At which order in the interaction does each density-matrix bound fail? Cyanogen iodide (ICN), (12e, 10o)

The model geometry is linear, with these bond lengths in Å: C–I 2.00; C–N 1.16. H is the Coulomb Hamiltonian of 12 electrons in the 10 active orbitals of a ¹A₁ CASSCF/def2-SVP (core potential on I) solution, with 13 inner orbitals (8 a₁, 1 a₂, 2 b₁, 2 b₂) kept full. The orbitals listed are the canonical Hartree–Fock orbitals of this H. This finite model is defined by its integrals in double precision, and its lower bounds say nothing about the continuum.

Orbitals (C2v labels; main atomic weights):
1 (a₁): σ(C–N); N 2p 54%, C 2s 32%
2 (a₁): σ(C–I); I 5p 42%, C 2p 37%
3 (b₁), 4 (b₂): π(C–I, C–N); C 2p 44%, N 2p 36%
5 (b₁), 6 (b₂): mixed π; I 5p 78%, N 2p 17%
7 (a₁): σ*(C–I); I 5p 50%, C 2s 28%
8 (b₁), 9 (b₂): π*(C–N); C 2p 50%, N 2p 47%
10 (a₁): σ*(C–N); C 2p 30%, N 2p 23%, N 2s 21%

The determinant Φ with occupations |2222220000⟩ lies at −388.8541 hartree. E is H's lowest singlet eigenvalue, in millihartree (mEh) from there, and −E will be called the correlation energy. Now let F be Φ's Fock operator and H(λ) = F + λ(H − F), with integrals again in double precision. E(λ) is its lowest singlet eigenvalue minus ⟨Φ|H(λ)|Φ⟩. How do the lower bounds on E(λ)/λ² depend on λ?

Energy bounds are rounded outwards (lower ones down, upper ones up). The gaps and percentages that follow come from the printed numbers.

⟨H⟩ is linear in the one- and two-electron density matrices (the moments), so its minimum under conditions that every state obeys is a lower bound, here certified in interval arithmetic. The minimizing moments are called the optimum. With annihilators a, occupations n = a†a and their total N, ⟨B†B⟩ ≥ 0 for any linear combination B of monomials aa (D), a†a† (Q) or a†a (G). For aaa (T1) or a†aa (T2), the three-electron terms cancel in ⟨B†B + BB†⟩ ≥ 0. The moments are spin-invariant, and obey the sum rules ⟨X(N − 12)⟩ = ⟨XS_z⟩ = 0 for X = 1 or a†a.

The orbital energies are −958, −666, −521, −521, −412, −412, 205, 318, 318, 1179 mEh. As λ → 0, E/λ² tends to the MP2 energy. In it, moving electrons i,j → a,b gives −c(x² + y² − xy)/Δ, with the repulsion integrals x = (i,a|j,b) and y = (i,b|j,a), the rise Δ in orbital energies, and c = 1, 2 or 4 orderings of the indices. The largest terms are:
3,4 → 8,9: (3,8|4,9) = −102 and (3,9|4,8) = −13, so −4×(102² + 13² − 102×13)/1678 = −22.0
1,4 → 9,10: (1,9|4,10) = −24 and (1,10|4,9) = −96, so −4×(24² + 96² − 24×96)/2976 = −10.1
1,3 → 8,10: (1,8|3,10) = 24 and (1,10|3,8) = 96, so −4×(24² + 96² − 24×96)/2976 = −10.1
3,3 → 8,8: (3,8|3,8) = 128, so −128²/1678 = −9.8
4,4 → 9,9: (4,9|4,9) = 128, so −128²/1678 = −9.8
2,2 → 7,7: (2,7|2,7) = 121, so −121²/1742 = −8.4
4,5 → 8,9: (4,8|5,9) = 6 and (4,9|5,8) = 53, so −4×(6² + 53² − 6×53)/1569 = −6.4
From unrounded integrals, all terms add up to −147.26 (uncertified).

Bounds on E/λ², from above by the numerically exact full-CI state Ψ, with each gap as a share of that correlation energy. Pauli caps each spin orbital at one electron, and – was not solved. At λ = 2, the lowest state is no longer one that resembles Φ.
λ | weight of Φ | upper | D+Pauli | DQ | DG | DQG | DQG+T1 | DQG+T1+T2
1/32 | 0.99993 | −147.17 | −212914 (144572%) | −825 (461%) | −163.66 (11%) | −155.30 (5.5%) | −150.18 (2.0%) | –
1/16 | 0.99971 | −147.10 | −107896 (73249%) | −827 (462%) | −163.75 (11%) | −155.32 (5.6%) | −150.12 (2.1%) | –
1/8 | 0.9988 | −147.0111 | −55293 (37511%) | −831 (465%) | −164.00 (12%) | −155.44 (5.7%) | −150.08 (2.1%) | −147.0161 (0.0034%)
1/4 | 0.9953 | −147.0014 | −28809 (19498%) | −843 (473%) | −164.83 (12%) | −156.01 (6.1%) | −150.35 (2.3%) | −147.0314 (0.020%)
1/2 | 0.9806 | −147.8356 | −15291 (10243%) | −877 (493%) | −168.0 (14%) | −158.56 (7.3%) | −152.22 (3.0%) | −148.0192 (0.12%)
1 | 0.910 | −154.658 | −8274 (5250%) | −1025 (563%) | −183.2 (18%) | −171.23 (11%) | −163.26 (5.6%) | −155.822 (0.75%)
2 | 0.000 | −257.23 | −4577 (1679%) | −1523 (492%) | −305.8 (19%) | −280.3 (9.0%) | −269.43 (4.7%) | −259.81 (1.0%)
−1/2 | 0.9807 | −150.055 | −25003 (16563%) | −1012 (574%) | −167.57 (12%) | −159.94 (6.6%) | −155.20 (3.4%) | −150.258 (0.14%)
−1 | 0.920 | −154.67 | −14249 (9113%) | −2454 (1487%) | −209.0 (35%) | −185.7 (20%) | −171.19 (11%) | −156.81 (1.4%)
seconds at λ = 1 | – | – | 0.2 | 0.2 | 0.3 | 0.3 | 1 | 8.0

If a gap in E goes as λᵖ, then doubling λ multiplies the gap in E/λ² by 2ᵖ⁻².
conditions | λ | p
D+Pauli | 1/32 to 1/16 | 2 + log₂(107748.9/212766.83) = 1.0
DQ | 1/32 to 1/16 | 2 + log₂(679.9/677.83) = 2.0
DG | 1/32 to 1/16 | 2 + log₂(16.65/16.49) = 2.0
DQG | 1/32 to 1/16 | 2 + log₂(8.22/8.13) = 2.0
DQG+T1 | 1/32 to 1/16 | 2 + log₂(3.02/3.01) = 2.0
DQG+T1+T2 | 1/8 to 1/4 | 2 + log₂(0.0300/0.0050) = 4.6
To judge by these couplings: D+Pauli fails already at first order; DQ, DG, DQG and DQG+T1 get the second-order (MP2) term wrong; DQG+T1+T2 has an error that falls much faster than λ².

An eigenvalue is the least value of a condition's mean square over B with coefficients of norm 1. These are uncertified, like the moments below (– if above −10⁻⁵).
λ | 1/8 | 1/4 | 1/2 | 1 | 2 | −1/2 | −1
G at the DQ optimum | −0.054 | −0.20 | −0.66 | −1.8 | −3.0 | −0.69 | −2.8
T1 at the DQG optimum | −0.00006 | −0.00028 | −0.0013 | −0.0081 | −0.067 | −0.00073 | −0.018
T2 at the DQG optimum | −0.00011 | −0.00047 | −0.0022 | −0.012 | −0.19 | −0.0016 | −0.023

At λ = 1/4, the DQ optimum violates G, for example on orbital 2 [σ(C–I)]. For B = a†₂↑a₂↓, B†B = (1−n₂↑)n₂↓ = n₂↓ − n₂↑n₂↓ has the rounded mean 0.000 in Ψ, but −0.004 in that optimum.

At λ = 1/4, the DQG optimum violates T1, for example on orbitals 1 [σ(C–N)], 2 [σ(C–I)] and 7 [σ*(C–I)]. Take B₁ = a₂↓a₂↑a₁↑, B₂ = a₇↓a₇↑a₁↑ and B₃ = a₇↓a₇↑a₂↑ (braces are anticommutators).
rounded mean of | Ψ | DQG
{B₁†, B₁} = n₁↑n₂↑n₂↓ + (1−n₁↑)(1−n₂↑)(1−n₂↓) = 1 − n₁↑ − n₂↑ − n₂↓ + n₁↑n₂↑ + n₁↑n₂↓ + n₂↑n₂↓ | 0.99851 | 0.99879
{B₂†, B₂} = n₁↑n₇↑n₇↓ + (1−n₁↑)(1−n₇↑)(1−n₇↓) | 0.00078 | 0.00059
{B₃†, B₃} = n₂↑n₇↑n₇↓ + (1−n₂↑)(1−n₇↑)(1−n₇↓) | 0.00022 | 0.00002
{B₁†, B₂} = [n₁↑ + (1−n₁↑)]a†₂↑a†₂↓a₇↓a₇↑ = a†₂↑a†₂↓a₇↓a₇↑ | −0.01887 | −0.02149
{B₁†, B₃} = −[n₂↑ + (1−n₂↑)]a†₁↑a†₂↓a₇↓a₇↑ = −a†₁↑a†₂↓a₇↓a₇↑ | 0.00339 | 0.00042
{B₂†, B₃} = [n₇↑n₇↓ − (1−n₇↑)(1−n₇↓)]a†₁↑a₂↑ = −(1 − n₇↑ − n₇↓)a†₁↑a₂↑ | −0.00026 | −0.00017
For B = B₁ + 32B₂ + 44B₃, the last column gives ⟨B†B + BB†⟩ = 0.99879 + 1024×0.00059 + 1936×0.00002 − 64×0.02149 + 88×0.00042 − 2816×0.00017 = −0.17545, against 0.58163 in Ψ.

At λ = 1/4, the DQG optimum violates T2, for example on orbitals 1 [σ(C–N)], 2 [σ(C–I)] and 10 [σ*(C–N)]. Take B₁ = a†₂↓a₁₀↑a₁↑ and B₂ = a†₂↓a₁₀↑a₂↑.
rounded mean of | Ψ | DQG
{B₁†, B₁} = n₁↑(1−n₂↓)n₁₀↑ + (1−n₁↑)n₂↓(1−n₁₀↑) = n₂↓ − n₁↑n₂↓ + n₁↑n₁₀↑ − n₂↓n₁₀↑ | 0.00020 | 0.00018
{B₂†, B₂} = n₂↑(1−n₂↓)n₁₀↑ + (1−n₂↑)n₂↓(1−n₁₀↑) | 0.00016 | 0.00002
{B₁†, B₂} = [(1−n₂↓)n₁₀↑ − n₂↓(1−n₁₀↑)]a†₁↑a₂↑ = −(n₂↓ − n₁₀↑)a†₁↑a₂↑ | 0.00013 | 0.00015
In the last column the cross term's size exceeds the Cauchy–Schwarz limit √(0.00018×0.00002) = 0.00006. For B = B₁ − B₂, ⟨B†B + BB†⟩ = 0.00018 + 0.00002 − 2×0.00015 = −0.00010, against 0.00010 in Ψ.

At λ = 2, the DQ optimum violates G, for example on orbitals 3, 4 [π(C–I, C–N)] and 8, 9 [π*(C–N)]. Take B₁ = a†₄↑a₉↓ and B₂ = a†₃↑a₈↓.
rounded mean of | Ψ | DQ
B₁†B₁ = (1−n₄↑)n₉↓ = n₉↓ − n₄↑n₉↓ | 0.304 | −0.136
B₂†B₂ = (1−n₃↑)n₈↓ = n₈↓ − n₃↑n₈↓ | 0.267 | −0.136
B₁†B₂ = a†₉↓a₄↑a†₃↑a₈↓ = −a†₃↑a†₉↓a₈↓a₄↑ | −0.174 | −0.853
The last column's −0.136 for B₁ is already impossible, and the cross term makes it worse. For B = B₁ + B₂, ⟨B†B⟩ = −0.136 − 0.136 − 2×0.853 = −1.978, against 0.223 in Ψ.

At λ = −1, the DG optimum violates Q, for example on orbitals 1 [σ(C–N)], 2 [σ(C–I)] and 10 [σ*(C–N)]. Take B₁ = a†₂↑a†₁₀↑ and B₂ = a†₁↑a†₁₀↑.
rounded mean of | Ψ | DG
B₁†B₁ = (1−n₂↑)(1−n₁₀↑) = 1 − n₂↑ − n₁₀↑ + n₂↑n₁₀↑ | 0.006 | 0.008
B₂†B₂ = (1−n₁↑)(1−n₁₀↑) = 1 − n₁↑ − n₁₀↑ + n₁↑n₁₀↑ | 0.004 | −0.001
B₁†B₂ = −(1 − n₁₀↑)a†₁↑a₂↑ | 0.004 | 0.008
The last column's −0.001 for B₂ is already impossible, and the cross term makes it worse. For B = B₁ − B₂, ⟨B†B⟩ = 0.008 − 0.001 − 2×0.008 = −0.009, against 0.002 in Ψ.

The DQ gap is 30 times the DG gap with repulsion (λ = 1), and 42 times it with attraction (λ = −1).